CH₃ torsion in 4-methylquinoline: the A–E splitting

The CH₃ group of 4-methylquinoline (SMILES Cc1ccnc2ccccc12) turns about its C–C bond. In cm⁻¹, on 2π-periodic functions,

H = −5.33 d²/dφ² + V, V = 667(1 − cos 3φ)/2 − 17(1 − cos 6φ)/2.

V was fitted to MP2/def2-TZVP energies along a relaxed scan, and F = 5.33 comes from the reduced moment of inertia; the rounded numbers define H.

H mixes the waves exp(imφ) only within a class of m modulo 3. Let E_A and E_E be the lowest levels for m ≡ 0 and m ≡ 1, and bound δ = E_E − E_A. All claims are about this model, not about experiment.

Bounds, including derived ones, are rounded outwards (lower ones down, upper ones up). Widths, ratios and the difference of two Ritz values come from the printed numbers.

With c = cos 3φ, V = 316.5 − 333.5c + 17c² ≥ 0. The positive function exp(bc) has local energy Hψ/ψ = V + 47.97(bc − b²(1 − c²)). At b = 1.65 that is 185.9017 − 254.3495c + 147.5983c², least at c = 0.862, so by Barta's inequality both levels are at least 76.32.

In plane waves the diagonal is 5.33m² + 325, and m is coupled to m ± 3 by −166.75 and to m ± 6 by 4.25. For E_E keep the 5 waves m = −5, −2, 1, 4, 7, whose diagonal entries are 458.25, 346.32, 330.33, 410.28, 586.17. The lowest eigenvector of this block is about (0.251, 0.576, 0.658, 0.396, 0.127), and gives E_E ≤ 86.30.

Since V ≥ 0 and E_E ≤ 86.3, on the omitted waves H − E_E is at least the diagonal matrix 5.33m² − 86.3, which is 254.82 at m = −8, 446.7 at m = 10, 558.63 at m = −11 and 814.47 at m = 13, and larger beyond. Eliminating them (a Schur complement) therefore takes at most Σₘ H_am H_mb/(5.33m² − 86.3) from the block, as a matrix in a and b. The corners lose 166.75²/254.82 + 4.25²/558.63 = 109.15 at m = −5 and 166.75²/446.7 + 4.25²/814.47 = 62.269 at m = 7; the off-diagonal entries beside them lose −2.78 and −1.59, and the diagonal loses 0.0709 at m = −2 and 0.0404 at m = 4. With 76.88 subtracted from its diagonal, the lowered block has the positive pivots 272.2, 170.6, 95.37, 55.82, 0.061. So E_E ≥ 76.88.

Keeping more waves of least |m| in each class gives:

waves | E_A | E_E | δ | width/final δ | time
1 | ≤ 325.0 | ≤ 330.4 | no bound | – | 2 ms
3 | [−98, 114] | [−1417, 118] | [−1531, 216] | 2900000 | 7 ms
5 | [79.68, 85.28] | [76.88, 86.30] | [−9, 7] | 27000 | 20 ms
7 | [82.51, 82.67] | [82.46, 82.75] | [−0.21, 0.24] | 750 | 30 ms
9 | [82.5664, 82.5682] | [82.5663, 82.5707] | [−0.0019, 0.0043] | 10 | 50 ms
11 | [82.5668152, 82.5668241] | [82.567410, 82.567440] | [0.000585, 0.000625] | 0.067 | 60 ms
13 | [82.566816667, 82.566816684] | [82.567415357, 82.567415434] | [0.000598673, 0.000598767] | 0.00016 | 80 ms
15 | [82.5668166697, 82.5668166698] | [82.5674153682, 82.5674153684] | [0.0005986984, 0.0005986987] | 5.0×10⁻⁷ | 100 ms

With 1 wave the omitted floor, 47.97 at |m| = 3, is not above the rounded upper bound 325, so E_A has no Schur bound. Barta's bound misses E_A by 6.2, or 10000 times δ, and the Schur bound overtakes it with 5 waves. The two levels' brackets separate with 11 waves. The difference of two Ritz values is no bound: with 9 waves it is 0.0025. For 4-methylquinoline the splitting is 17.948 to 17.949 MHz, 0.000112 of the free rotor's value 5.33 cm⁻¹.

Changing one thing at a time:

change | waves | E_A | δ | lower end/0.0005986984
CD₃ (F = 2.69) | 19 | [59.138, 59.139] | [1.298×10⁻⁶, 1.299×10⁻⁶] | 0.00217
CT₃ (F = 1.81) | 21 | [48.677, 48.678] | [1.286×10⁻⁸, 1.287×10⁻⁸] | 2.15×10⁻⁵
cos 6φ term dropped | 15 | [86.326, 86.327] | [0.000516821, 0.000516825] | 0.863
coefficient 667 lowered to 570 | 13 | [75.553, 75.554] | [0.001640, 0.001641] | 2.74
coefficient 667 raised to 770 | 15 | [89.446, 89.447] | [0.0002197, 0.0002198] | 0.367

Without the term in cos 6φ H is Mathieu's operator with q = 667/47.97 ≈ 13.9045. The deep-well formula 287.82·√(2/π)·q^(3/4)·exp(−4√q) gives 0.0005504, which is 1.06 times the certified 0.000516821.

Gaps and ratios use the printed bounds unless stated. Intermediate decimals and uncertified values are each rounded from full precision. The final splitting is the row with 15 waves.